Carrying a lower bound's operators from one molecule to another: 9 electrons in 6 orbitals of NiClH₃⁻

NiClH₃⁻, square planar at the metal. It lies in the yz plane. Bond lengths in Å: Ni–H3, Ni–H4, Ni–H5 1.52. We keep 9 electrons in 6 delocalized ROHF/def2-SVP orbitals of the doublet, named by their main parts, and freeze the other 40. Filled in the mean field: 1 = dxz(Ni), 2 = dyz(Ni), 3 = σ(Ni–H4) + σ(Ni–H5), 4 = σ(Ni–H4) − σ(Ni–H5). Half filled: 5 = d(Ni). Empty: 6 = d(Ni) − s(H3) + s(H4) + s(H5).

Let a_p and b_p remove an up and a down electron from orbital p, and E_pq = a_p†a_q + b_p†b_q. Then H = Σ h_pq E_pq + ½ Σ (pq|rs) (E_pq E_rs − δ_qr E_ps) is defined by these rounded integrals, with h_pq = h_qp and (pq|rs) = (qp|rs) = (rs|pq). Any others are set to zero. That can drop small repulsion integrals, apart from their mean field, which we add to h. With that and the rounding, this H is only a model of the active space. Energies are in millihartree.
h11 = −5968, h22 = −5991, h33 = −3916, h44 = −2833, h55 = −5864, h66 = −4101, h24 = −12, h35 = 243, h36 = 1210, h56 = −70
(11|11) = 1029, (11|22) = 950, (11|33) = 506, (11|44) = 330, (11|55) = 962, (11|66) = 624, (22|22) = 1029, (22|33) = 530, (22|44) = 344, (22|55) = 926, (22|66) = 647, (33|33) = 438, (33|44) = 377, (33|55) = 505, (33|66) = 447, (44|44) = 376, (44|55) = 331, (44|66) = 353, (55|55) = 1004, (55|66) = 613, (66|66) = 513
(12|12) = 40, (13|13) = 10, (15|15) = 27, (16|16) = 21, (23|23) = 10, (24|24) = 4, (25|25) = 44, (26|26) = 11, (34|34) = 153, (35|35) = 16, (36|36) = 121, (46|46) = 73, (56|56) = 23
(11|24) = 3, (11|35) = −36, (11|36) = −229, (11|56) = 7, (22|24) = 3, (22|35) = −46, (22|36) = −238, (22|56) = 19, (33|35) = −24, (33|36) = −50, (33|56) = 15, (44|35) = −10, (44|36) = 31, (44|56) = 8, (55|24) = 3, (55|35) = −46, (55|36) = −222, (55|56) = 22, (66|35) = −27, (66|36) = −105, (66|56) = 14
(13|15) = −5, (13|16) = −14, (15|16) = 8, (23|25) = −7, (23|26) = −8, (25|26) = 2, (34|45) = 2, (34|46) = 97, (35|36) = 16, (35|56) = −17, (36|56) = −7, (45|46) = 2

E₀ is the lowest energy of this finite-basis H for 9 electrons with total spin 1/2. ⟨H⟩ is linear in the moments γ_pq = ⟨E_pq⟩ and Γ(pq|rs) = ⟨E_pq E_rs⟩ − δ_qr γ_ps, the spin-free one- and two-electron reduced density matrices (RDMs). As H is real, we can take the state to be real, with γ_pq = γ_qp and Γ(pq|rs) = Γ(rs|pq) = Γ(qp|sr). Minimizing ⟨H⟩ over all values of the moments that meet a chosen set of necessary conditions is a semidefinite program, and gives a lower bound (the variational 2-RDM method, or bootstrap).

Our operators are the excitations E_pq, the triplet excitations M_pq = √6 b_p†a_q, the singlet pairs S_pq = b_q a_p + b_p a_q, the triplet pairs T_pq = √6 a_q a_p, the hole pairs S† and T†, and c_p = √2 a_p and c†. The square roots only clear fractions. Averaging a state over all directions of its spin leaves γ and Γ unchanged, so we always do so, for trial states too. Then γ and Γ determine the averages of our operators' products. Normal ordering gives
⟨M_pq†M_rs⟩ = 3δ_pr γ_qs − Γ(qp|rs) − 2Γ(qs|rp)
⟨S_pq†S_rs⟩ = Γ(pr|qs) + Γ(ps|qr)
For holes, add 2δ_pq w_rs + 2δ_rs w_pq − δ_ps w_rq − δ_rq w_ps to each Γ(pq|rs), where w = δ − γ.

The N-representability conditions that we impose are:
- Sum rules, two for the number of electrons and one for the total spin: Σ γ_pp = 9, Σ_r Γ(pq|rr) = 8γ_pq and Σ Γ(pq|qp) = −24.
- Box bounds: 0 ≤ γ_pp ≤ 2, 0 ≤ Γ(pp|qq) ≤ 4, and any other γ is within ±1 and Γ within ±2.
- ⟨A†A⟩ ≥ 0 for each single operator A above.
- The square O†O has ⟨O†O⟩ ≥ 0 for every real combination O of the operators in a chosen basis, so that their moment matrix ⟨A†B⟩ is positive semidefinite. It has a block for each type of operator, and the constant 1 counts as type E. Complete blocks give the P (S, T), Q (S†, T†) and G (E, M) conditions.

This H is small enough to diagonalize, so we do that first. To make a trial state, we take the main kets of the exact lowest state, and optimize and round their amplitudes. This trial state, which we don't normalize, gives an upper bound. In its kets, pq creates the singlet pair a_p†b_q† + a_q†b_p†, pp creates a_p†b_p†, and a lone p creates a_p†.
ψ = 100|11 22 33 44 5⟩ − 12|11 22 44 66 5⟩ − 7|11 22 33 66 5⟩ + 5|11 22 35 44 6⟩ + 2|11 22 44 55 6⟩ + 2|22 33 44 55 6⟩ − 2|22 33 44 66 5⟩
Its energy is U ≈ −23355.224, and its correlation energy, counted from its first ket, is 22. The orbitals hold 2.00, 2.00, 1.97, 1.99, 1.00 and 0.04 electrons. By the gap we mean U minus the lower bound, and by a gain or loss a rise or fall of the lower bound. We also solve with complete blocks beforehand, and use that bound and E₀ to judge our progress and decide when to stop.

We start from 15 operators, and add 25 by a quick search that, after each solve, takes the candidate with the highest estimated gain per operator. That gives this basis:
Complete blocks: T
Block M: M22, M33, M34, M36, M43, M44, M46, M53, M56, M63, M64, M66
Block S†: S11†, S22†, S33†, S34†, S35†, S36†, S46†, S55†, S56†, S66†
Block T†: T34†, T45†, T46†
The bound is then −23735.

At each step we look for single operators or small groups that would rule out the current minimizer, and shortlist them, mainly by cheap estimates that use ψ. We try each candidate by solving again, and keep the one that raises the bound most per operator. Those that we show or work through are picked afterwards: the winner, and a sample that favours large gains and violations. Choices are made before rounding, and ties or very near ties are broken arbitrarily. Gains, losses and computed bounds follow from the rounded gaps, so a very small gain or loss shows as zero. Moments, matrix entries, weights and other diagnostics are each rounded from unrounded values, so they can disagree in the last digits, or show as zero when small. Numbers are computed in floating point unless they are called proved. Proved bounds are rounded outwards, and the windows between them come from the printed numbers, as do percentages. By the minimizer we mean the optimal moments, taken near their analytic centre if they aren't unique.

In tables, O combines the new operators, and perhaps some already in the basis, so that its square has a negative average at the minimizer.

Steps 1 to 12, showing only what we keep:
step | gap | add | O | ⟨O†O⟩ | in ψ | gain
1 | 380 | S44† | S22† + S44† | −8.0 | 0.02 | 127
2 | 252.6 | M11 | M11 + M36 | −8.1 | 0.09 | 85.4
3 | 167.2 | T23†, T25†, T26† | T23† − 0.9 T26† − 0.7 T25† | −9.3 | 0 | 60.1
4 | 107.1 | M24 | M24 + M33 | −12 | <0.1 | 35.2
5 | 71.9 | M35 | M35 − 0.8 M44 | −1.3 | 0.04 | 29.8
6 | 42.1 | M55 | M36 − 0.5 M66 + 0.4 M55 | −0.21 | 0.46 | 10.0
7 | 32.1 | M65 | M35 − 0.7 M65 + 0.4 M55 | −0.65 | 2.0 | 7.7
8 | 24.38 | T13†, T15†, T16† | T16† − 0.7 T13† − 0.6 T15† | −1.4 | <0.01 | 16.20
9 | 8.18 | S33, S36, S66 | S66 + 0.7 S36 + 0.2 S33 | −0.28 | 0.042 | 1.96
10 | 6.22 | S55 | S66 + 0.4 S55 + 0.1 S33 | −0.031 | 0.023 | 0.40
11 | 5.82 | S44 | S66 + 0.6 S36 + 0.15 S33 + 0.1 S44 + 0.1 S55 | −0.022 | 0.011 | 0.44
12 | 5.38 | S11 | S66 + 0.6 S36 + 0.15 S33 + 0.1 S44 + 0.1 S55 + 0.07 S11 | −0.011 | 0.020 | 0.27

With 18 operators added, the gap is 5.11. We stop here, and accept this gap against the 2.113 that complete blocks would leave. We try removing each operator in turn, and drop 19 that add little. We keep these, with a gap of 5.12:
Block M: M11, M22, M24, M33, M35, M36, M44, M53, M55, M56, M63, M65, M66
Block S: S11, S33, S36, S44, S55, S66
Block S†: S11†, S22†, S33†, S34†, S35†, S36†, S44†, S46†, S55†, S56†, S66†
Block T†: all but T12†, T14†, T24†, T35†, T36† and T56†

The dual solution is a certificate: it writes ⟨H⟩ as the bound plus nonnegative terms, such as weighted squares. A term's slack is its value in ψ, so the slacks add up to the gap and show where the bound, or ψ, falls short. In a tight certificate, an operator's square can therefore have a large weight only if the operator nearly annihilates ψ. A certificate's split into squares isn't unique, so squares that we quote in different places can come from different splits.

The sum-of-squares certificate for the conditions that we chose, rounded to rational numbers and verified in exact arithmetic, proves E₀ ≥ −23360.35. These are some of its main squares:
weight | operator | slack
194 | S36† + 0.4 S33† + 0.24 S44† + 0.15 S35† + … | 0.1
133 | S44† + 0.14 S33† + 0.1 S66† − 0.05 S35† + … | 0.2
84 | M36 + 0.22 M35 − 0.22 M66 + 0.16 M22 + … | 1.0
28 | S66 + 0.75 S36 + 0.16 S33 + 0.11 S55 + … | 0.3
Since S36† puts an electron into the nearly full orbital 3, it nearly annihilates ψ, and its square averages to only 0.0028 there.
To see why S44† and S66† go together, note that S44†|11 22 33 66 5⟩ = S66†|11 22 33 44 5⟩. These kets have amplitudes −7 and 100 in ψ, so they cancel in S44† + 0.07 S66†. Its square averages to 0 in ψ, against 0.019 for S44† alone.
Since M36 puts an electron into the nearly full orbital 3, it nearly annihilates ψ, and its square averages to only 0.093 there.

With the trial state, we have proved −23360.35 ≤ E₀ ≤ −23355.22, a window of 5.13, or 23% of ψ's correlation energy. Our earlier diagonalization gave E₀ ≈ −23355.50, so the lower bound is off by 4.85 and the upper by 0.28.

The next molecule: CrH₅, trigonal bipyramidal at the metal, with its Cr–H2, Cr–H3, Cr–H4, Cr–H5 and Cr–H6 bonds stretched from 1.65 to 2.30 Å. We keep 9 electrons in 6 delocalized ROHF/def2-SVP orbitals of the doublet, named by their main parts, and freeze the other 20. Filled in the mean field: 1 = dz²(Cr), 2 = [s(Cr) + s(H2) + s(H3) + s(H4)] + σ(Cr–H5) + σ(Cr–H6), 3 = [s(Cr) + s(H2) + s(H3) + s(H4)] − σ(Cr–H5) − σ(Cr–H6), 4 = σ(Cr–H5) − σ(Cr–H6). Half filled: 5 = s(H2) − s(H3). Empty: 6 = s(H2) + s(H3) − s(H4) − s(H5) − s(H6). We choose molecules whose active orbitals, when localized, have the same pattern of σ and π bonds, if any. We number each one's orbitals to match the last as well as we can, by their integrals and mean-field density, and carry each operator over by those numbers. H now has these integrals:
h11 = −3016, h22 = −2198, h33 = −2106, h44 = −2118, h55 = −2063, h66 = −2027, h12 = −26, h13 = 107, h16 = −252, h23 = 16, h26 = −4, h36 = 36
(11|11) = 681, (11|22) = 275, (11|33) = 267, (11|44) = 254, (11|55) = 245, (11|66) = 272, (22|22) = 247, (22|33) = 229, (22|44) = 204, (22|55) = 256, (22|66) = 246, (33|33) = 274, (33|44) = 250, (33|55) = 177, (33|66) = 247, (44|44) = 326, (44|55) = 177, (44|66) = 223, (55|55) = 348, (55|66) = 251, (66|66) = 268
(12|12) = 15, (13|13) = 20, (14|14) = 2, (15|15) = 15, (16|16) = 45, (23|23) = 59, (24|24) = 34, (25|25) = 103, (26|26) = 58, (34|34) = 94, (36|36) = 79, (46|46) = 56, (56|56) = 94
(11|12) = 19, (11|13) = −58, (11|16) = 130, (11|23) = 5, (11|26) = 5, (11|36) = −33, (22|13) = 2, (22|16) = 3, (22|23) = 20, (22|26) = 9, (22|36) = −23, (33|12) = 20, (33|13) = 8, (33|16) = 7, (33|23) = 18, (33|26) = −47, (33|36) = −22, (44|13) = −20, (44|16) = 24, (44|23) = −57, (44|26) = −24, (44|36) = 65, (55|12) = −28, (55|13) = −9, (55|16) = −8, (55|23) = 2, (55|26) = 74, (66|12) = 4, (66|13) = 3, (66|23) = 19, (66|26) = −4, (66|36) = −22
(12|13) = 6, (12|16) = 4, (12|23) = 14, (12|26) = −22, (12|36) = −17, (13|16) = −24, (13|23) = 23, (13|26) = −14, (13|36) = −20, (14|24) = 2, (14|34) = −4, (14|46) = −2, (15|25) = −38, (15|56) = −35, (16|23) = −15, (16|36) = 8, (23|26) = −17, (23|36) = −63, (24|34) = −56, (24|46) = −41, (25|35) = 3, (25|56) = 96, (26|36) = 19, (34|46) = 71, (35|56) = 3

As before, we first diagonalize H, solve with complete blocks, and make a trial state:
ψ = 50|11 22 33 44 5⟩ − 11|11 22 44 66 5⟩ − 10|11 25 33 44 6⟩ − 10|11 33 44 66 5⟩ − 6|11 22 35 44 6⟩ + 5|11 23 44 66 5⟩ + 5|11 33 44 56 2⟩ − 4|11 22 33 66 5⟩ − 4|22 33 44 56 1⟩ + 2|25 33 44 66 1⟩
Its energy is U ≈ −12436.455. The orbitals hold 1.99, 1.81, 1.89, 1.99, 1.00 and 0.32 electrons.

With the same 39 operators, the bound is −19263 and the gap is 6827. This is what removing some of them would lose, for the last H and for this one:
operator | loss before | loss now
M22 | 93.7 | 103
M33 | 12.15 | 5
M53 | 0.34 | 0
M56 | 3.81 | 0
S33 | 1.91 | 5
S66† | 51.8 | 170
T15† | 7.46 | 0

Steps 1 and 2, showing only what we keep:
step | gap | add | O | ⟨O†O⟩ | in ψ | gain
1 | 6827 | M26 | M26 − 0.7 M55 + 0.7 M66 | −17 | 1.1 | 1251
2 | 5576 | M16 | M11 − M16 | −18 | 0.1 | 1285

Step 3. The gap is 4291. We try 30 candidates, and show 10.
The off-diagonal moments that lower the minimizer's energy most, relative to ψ, are Γ(25|65) = −2 (0.00 in ψ; coefficient 192 in ⟨H⟩, counting every term with this moment), Γ(26|55) = −2 (0.06 in ψ; coefficient 148 in ⟨H⟩), Γ(23|44) = 2 (−0.22 in ψ; coefficient −114 in ⟨H⟩) and Γ(23|63) = 2 (0.02 in ψ; coefficient −126 in ⟨H⟩).
add | O | ⟨O†O⟩ | in ψ | gain
E25, E56 | E25 + 0.8 E56 | −2.6 | 0.39 | 257
M12 | M12 − 0.7 M11 + 0.7 M63 | −16 | 2.5 | 698
M23 | M23 − 0.8 M11 + 0.8 M16 | −17 | 0.6 | 867
M25 | M25 − 0.8 M35 − 0.7 M53 | −16 | 1.4 | 412
M32 | M32 − 0.8 M11 + 0.8 M16 | −18 | 0.3 | 859
M46 | M46 + 0.8 M24 | −7.8 | 0.36 | 128
S12, S13, S23 | S13 + S23 + 0.9 S12 | −20 | 4.9 | 1150
S26 | S55 + 0.9 S26 | −6.2 | 0.11 | 728
S24† | S24† − S34† | −9.3 | 0 | 507
S26† | S11† + S26† | −8.0 | 0.01 | 832
We keep M23. The new certificate has M23 in the square of M23 + 0.7 M44 + 0.52 M36 + 0.27 M16 + …, with weight 40, and its cross terms with M23 supply all of the coefficient −112 of Γ(24|43) in ⟨H⟩.

Step 4. The gap is 3424. We try 30 candidates, and show 13.
Terms with most slack, taking at most one from each block: 192(2 + Γ(25|65)) has 384; 112(2 − Γ(24|34)) has 223.
(a) The minimizer has Γ(11|12) = −2 (0.03 in ψ; coefficient 38 in ⟨H⟩), γ11 = 1.83, γ12 = 0.06, γ22 = 1.04, Γ(11|11) = 1.66, Γ(11|22) = 1.90 and Γ(12|21) = −0.72. For O = M11 − M12,
⟨O†O⟩ = [3γ11 − 3Γ(11|11)] + [3γ22 − 2Γ(11|22) − Γ(12|21)] − 2[3γ12 − 3Γ(11|12)] = 0.51 + 0.04 − 12.36 = −11.81, against 0.1 in ψ.
Adding M12 would constrain Γ(15|52), Γ(12|55), Γ(13|32), Γ(12|62) and 7 more, whose box-bound terms have slack 147 + 117 + 113 + 87 + 340 = 804. It gains 680.
(b) The minimizer has Γ(11|13) = 2 (0.01 in ψ; coefficient −116 in ⟨H⟩), γ13 = −0.40, γ33 = 1.53, Γ(11|33) = 2.76 and Γ(13|31) = −1.39. For O = M11 + M13,
⟨O†O⟩ = [3γ11 − 3Γ(11|11)] + [3γ33 − 2Γ(11|33) − Γ(13|31)] + 2[3γ13 − 3Γ(11|13)] = 0.51 + 0.46 − 14.40 = −13.43, against 0.1 in ψ.
Adding M13 would constrain Γ(11|13), Γ(13|32), Γ(13|33), Γ(13|63) and 8 more, whose box-bound terms have slack 178 + 113 + 86 + 79 + 361 = 817. It gains 664.
(c) The minimizer has Γ(12|16) = −2 (0.00 in ψ; coefficient 8 in ⟨H⟩), γ66 = 1.80, Γ(22|66) = 1.69 and Γ(26|62) = −0.85. For O = S11† + S26†,
⟨O†O⟩ = [4 − 4γ11 + 2Γ(11|11)] + [2 − γ22 − γ66 + Γ(22|66) + Γ(26|62)] + 4Γ(12|16) = 0.00 + 0.00 − 8.00 = −8.00, against 0.01 in ψ.
Adding S26† would constrain Γ(25|65), Γ(24|64) and Γ(12|16), whose box-bound terms have slack 384 + 163 + 16 = 563. It gains 641.
Gains from other candidates: E25 and E56 → 279; E34 and E42 → 152; M31 → 532; M46 → 131; M51 → 126; S12 → 377; S13 → 170; S26 → 501; S25† → 241; T24† → 118.
We keep M12.

Step 5. The gap is 2744. We try 31 candidates, and show 10.
Slack in each block or other part of the certificate, leaving out any that rounds to zero: box bounds 2230, single operators 32, M 358, S† 122, T† 2.
(a) The minimizer has Γ(12|16) = −2 (0.00 in ψ; coefficient 8 in ⟨H⟩). For A = S11† and B = S26†,
⟨A†A⟩ = 4 − 4γ11 + 2Γ(11|11) = 0.00
⟨A†B⟩ = 2Γ(12|16) = −4, ⟨B†B⟩ = 2 − γ22 − γ66 + Γ(22|66) + Γ(26|62) = 0
So O = A + B has ⟨O†O⟩ = −8.0, against 0.01 in ψ.
Adding S26† would constrain Γ(25|65), Γ(24|64) and Γ(12|16), whose box-bound terms have slack 384 + 163 + 16 = 563. It gains 642.
(b) The minimizer has Γ(11|13) = 2 (0.01 in ψ; coefficient −116 in ⟨H⟩), γ11 = 1.54, γ13 = −0.38, γ33 = 1.50, Γ(11|11) = 1.08, Γ(11|33) = 2.37 and Γ(13|31) = −1.34. For O = M11 + M13,
⟨O†O⟩ = [3γ11 − 3Γ(11|11)] + [3γ33 − 2Γ(11|33) − Γ(13|31)] + 2[3γ13 − 3Γ(11|13)] = 1.38 + 1.10 − 14.28 = −11.80, against 0.1 in ψ.
Adding M13 would constrain Γ(11|13), Γ(13|33), Γ(13|63), Γ(13|22) and 5 more, whose box-bound terms have slack 178 + 86 + 79 + 62 + 141 = 546. It gains 452.
Gains from other candidates: E25 and E56 → 283; M31 → 572; M43 → 189; S13 → 197; S16† → 317; S25† → 209; T14† → 52; T24† → 127.
We keep S26†.

Steps 6 to 10, showing only what we keep:
step | gap | add | O | ⟨O†O⟩ | in ψ | gain
6 | 2102 | M31 | M31 + 0.7 M11 + 0.7 M63 | −15 | 2.7 | 577
7 | 1525 | S23† | S23† − S44† | −8.0 | <0.01 | 405
8 | 1120 | S24† | S34† − 0.9 S24† | −2.9 | 0 | 294
9 | 826 | S12† | S12† − S55† | −8.0 | <0.01 | 233
10 | 593 | S16† | S16† − S44† | −8.0 | <0.01 | 248

With 10 operators added, the gap is 345. We stop here to keep the program small. We try removing each operator in turn, and drop 15 that add little. We keep these, with a gap of 348:
Block M: M11, M12, M16, M22, M23, M26, M31, M33, M36, M44, M55, M63, M66
Block S†: all but S13†, S14†, S15†, S25† and S45†
Block T†: T13†, T15†, T16†, T23†, T25†

The sum-of-squares certificate for the conditions that we chose, rounded to rational numbers and verified in exact arithmetic, proves E₀ ≥ −12785. These are some of its main squares:
weight | operator | slack
122 | S26† + 0.39 S55† − 0.36 S33† − 0.18 S12† + … | 0.1
81 | S55† + 0.31 S66† + 0.27 S22† − 0.21 S16† + … | 10
52 | M55 − 0.93 M26 + 0.42 M12 + 0.34 M16 + … | 98
45 | S56† + 0.3 S35† | 36

With the trial state, we have proved −12785 ≤ E₀ ≤ −12436, a window of 349. Our earlier diagonalization gave E₀ ≈ −12438, so the lower bound is off by 347 and the upper by 2.

Here is a summary, with the gap that each H has if we give it the final basis, or complete blocks:
molecule | gap at first | added | dropped | kept | gap then | with the final basis | with complete blocks
1 | 380 | 18 | 19 | 39 | 5.12 | 757 | 2.113
2 | 6827 | 10 | 15 | 34 | 348 | 348 | 11.13